Does a stack of three dielectric layers reflect at every angle up to 45°?

An infinite stack of period 1 has thicknesses d = 0.4, 0.5 and 0.1 and permittivities ε = 10, 16 and 2.5. Let ν be the period over the vacuum wavelength, and λ = (2πν)². Light that has angle θ in vacuum obeys −(p u′)′ = λ w u, with p = 1 and w = ε − sin²θ for TE waves, or p = 1/ε and w = 1 − sin²θ/ε for TM waves. The first gap runs from ν₁ to ν₂. Is any frequency in it for both polarizations and all θ ≤ 45°?

Bounds are rounded outwards (lower ones down, upper ones up). Percentages come from the printed numbers.

As θ grows w falls, so by min–max every edge rises, and only ν₂ at 0° and ν₁ at 45° matter. At 0° the two polarizations have the same bands, so start there with TE. The edges are the two lowest antiperiodic eigenvalues λⱼ = 1/xⱼ, and by Hadamard's theorem the period's transfer matrix has (2 + tr T)/4 = Π(1 − λxⱼ). A layer with r = d/p, m = wd and φ² = λrm multiplies (u, pu′) by [[cos φ, r sin φ/φ], [−λm sin φ/φ, cos φ]]. The running product T is a power series with exact rational coefficients, shown here cut short and rounded:

through layer | r | m | T₁₁ | T₁₂ | T₂₁ | T₂₂
1 | 0.4 | 4 | 1 − 0.8λ + 0.10667λ² | 0.4 − 0.10667λ | −4λ + 1.0667λ² | 1 − 0.8λ + 0.10667λ²
2 | 0.5 | 8 | 1 − 4.8λ + 4.24λ² | 0.9 − 1.64λ | −12λ + 20.8λ² | 1 − 6λ + 5.36λ²
3 | 0.1 | 0.25 | 1 − 6.0125λ + 6.3850λ² | 1 − 2.2517λ | −12.25λ + 22.151λ² | 1 − 6.2375λ + 5.8460λ²

The full, unrounded product has
(2 + tr T)/4 ≈ 1 − 3.0625 λ + 3.057747 λ² − 1.216966 λ³ + 0.2585699 λ⁴ − 0.03408598 λ⁵ + …

The xⱼ are the Green's operator's eigenvalues, all positive, and Newton's identities give its traces sₙ = Σ xⱼⁿ:
s₁ = Σr Σm/4 = 1×12.25/4 = 3.0625
s₂ ≈ 3.0625 s₁ − 3.057747 × 2 ≈ 3.263412
s₃ ≈ 3.0625 s₂ − 3.057747 s₁ + 1.216966 × 3 ≈ 4.280747
s₄ ≈ 3.0625 s₃ − 3.057747 s₂ + 1.216966 s₁ − 0.2585699 × 4 ≈ 5.823778
s₅ ≈ 3.0625 s₄ − 3.057747 s₃ + 1.216966 s₂ − 0.2585699 s₁ + 0.03408598 × 5 ≈ 8.095900

Since x₁ ≤ s₁, ν₁ ≥ 0.0909 (Lyapunov, Krein). The ratio sₙ/sₙ₋₁ bounds x₁ from below, being a weighted mean of the xⱼ. Likewise the roots of (s₃ − xs₂)(s₅ − xs₄) = (s₄ − xs₃)² are Ritz values, and bound x₁ and x₂ from below. From these s₂ to s₅, x² − 2.18947x + 1.08745 ≈ 0, so x₁ ≥ 1.4278 and x₂ ≥ 0.761. Each leaves less of s₅ for the other: x₁⁵ + x₂⁵ ≤ s₅, with x₂ ≤ x₁, gives x₁ ≤ 1.5097 and x₂ ≤ 1.17. The exact traces confirm all four. Without rounding, in terms of ν = 1/(2π√x), and ending at other traces, against a true gap of about 0.026438 (uncertified, from the roots of 2 + tr T):

last trace | ν₁ | ν₂ | share of the gap proved
1 | ≥ 0.0909 | ≥ 0.128 | none
2 | [0.118, 0.155] | ≥ 0.140 | none
3 | [0.124, 0.139] | ≥ 0.141 | 7.56%
4 | [0.1276, 0.1361] | [0.143, 0.355] | 26.1%
5 | [0.1295, 0.1332] | [0.147, 0.183] | 52.2%
6 | [0.13079, 0.13139] | [0.1542, 0.1606] | 86.3%
7 | [0.131016, 0.131076] | [0.15695, 0.15788] | 97.9%
8 | [0.1310391, 0.1310448] | [0.15740, 0.15754] | 99.7%
9 | [0.1310412, 0.1310419] | [0.157469, 0.157487] | 99.96%

For TM at 45°:

through layer | r | m | T₁₁ | T₁₂ | T₂₁ | T₂₂
1 | 4 | 0.38 | 1 − 0.76λ + 0.096267λ² | 4 − 1.0133λ | −0.38λ + 0.096267λ² | 1 − 0.76λ + 0.096267λ²
2 | 8 | 0.484375 | 1 − 5.7375λ + 4.9279λ² | 12 − 20.01λ | −0.864375λ + 1.5135λ² | 1 − 4.635λ + 3.9366λ²
3 | 0.25 | 0.08 | 1 − 5.9636λ + 5.3644λ² | 12.25 − 21.290λ | −0.944375λ + 1.9814λ² | 1 − 5.605λ + 5.5869λ²

The full, unrounded product has
(2 + tr T)/4 ≈ 1 − 2.892148 λ + 2.737821 λ² − 1.034318 λ³ + 0.2088380 λ⁴ − 0.02618409 λ⁵ + …

s₁ = Σr Σm/4 = 12.25×0.944375/4 = 2.8921484375
s₂ ≈ 2.892148 s₁ − 2.737821 × 2 ≈ 2.888879
s₃ ≈ 2.892148 s₂ − 2.737821 s₁ + 1.034318 × 3 ≈ 3.539835
s₄ ≈ 2.892148 s₃ − 2.737821 s₂ + 1.034318 s₁ − 0.2088380 × 4 ≈ 4.484542
s₅ ≈ 2.892148 s₄ − 2.737821 s₃ + 1.034318 s₂ − 0.2088380 s₁ + 0.02618409 × 5 ≈ 5.793474

From these s₂ to s₅, x² − 2.02912x + 0.933998 ≈ 0, so x₁ ≥ 1.3233 and x₂ ≥ 0.705. Then x₁ ≤ 1.4124 and x₂ ≤ 1.12. The exact traces confirm all four. Without rounding, in terms of ν = 1/(2π√x), and ending at other traces, against a true gap of about 0.024804:

last trace | ν₁ | ν₂ | share of the gap proved
1 | ≥ 0.0935 | ≥ 0.132 | none
2 | [0.122, 0.160] | ≥ 0.145 | none
3 | [0.128, 0.144] | ≥ 0.145 | 4.03%
4 | [0.1319, 0.1411] | [0.147, 0.380] | 23.8%
5 | [0.1339, 0.1384] | [0.150, 0.190] | 46.8%
6 | [0.13548, 0.13628] | [0.1572, 0.1641] | 84.3%
7 | [0.135786, 0.135868] | [0.1600, 0.1611] | 97.3%
8 | [0.1358175, 0.1358255] | [0.16054, 0.16069] | 99.6%
9 | [0.1358205, 0.1358214] | [0.160614, 0.160634] | 99.95%

So ν₁ at 45° lies in [0.1358205, 0.1358214] for TM, and nine traces likewise put it in [0.13334, 0.13335] for TE, against [0.157469, 0.157487] for ν₂ at 0°. Hence 0.1358214 < ν < 0.157469 is in the gap throughout, which is 82% of the gap proved at 0°.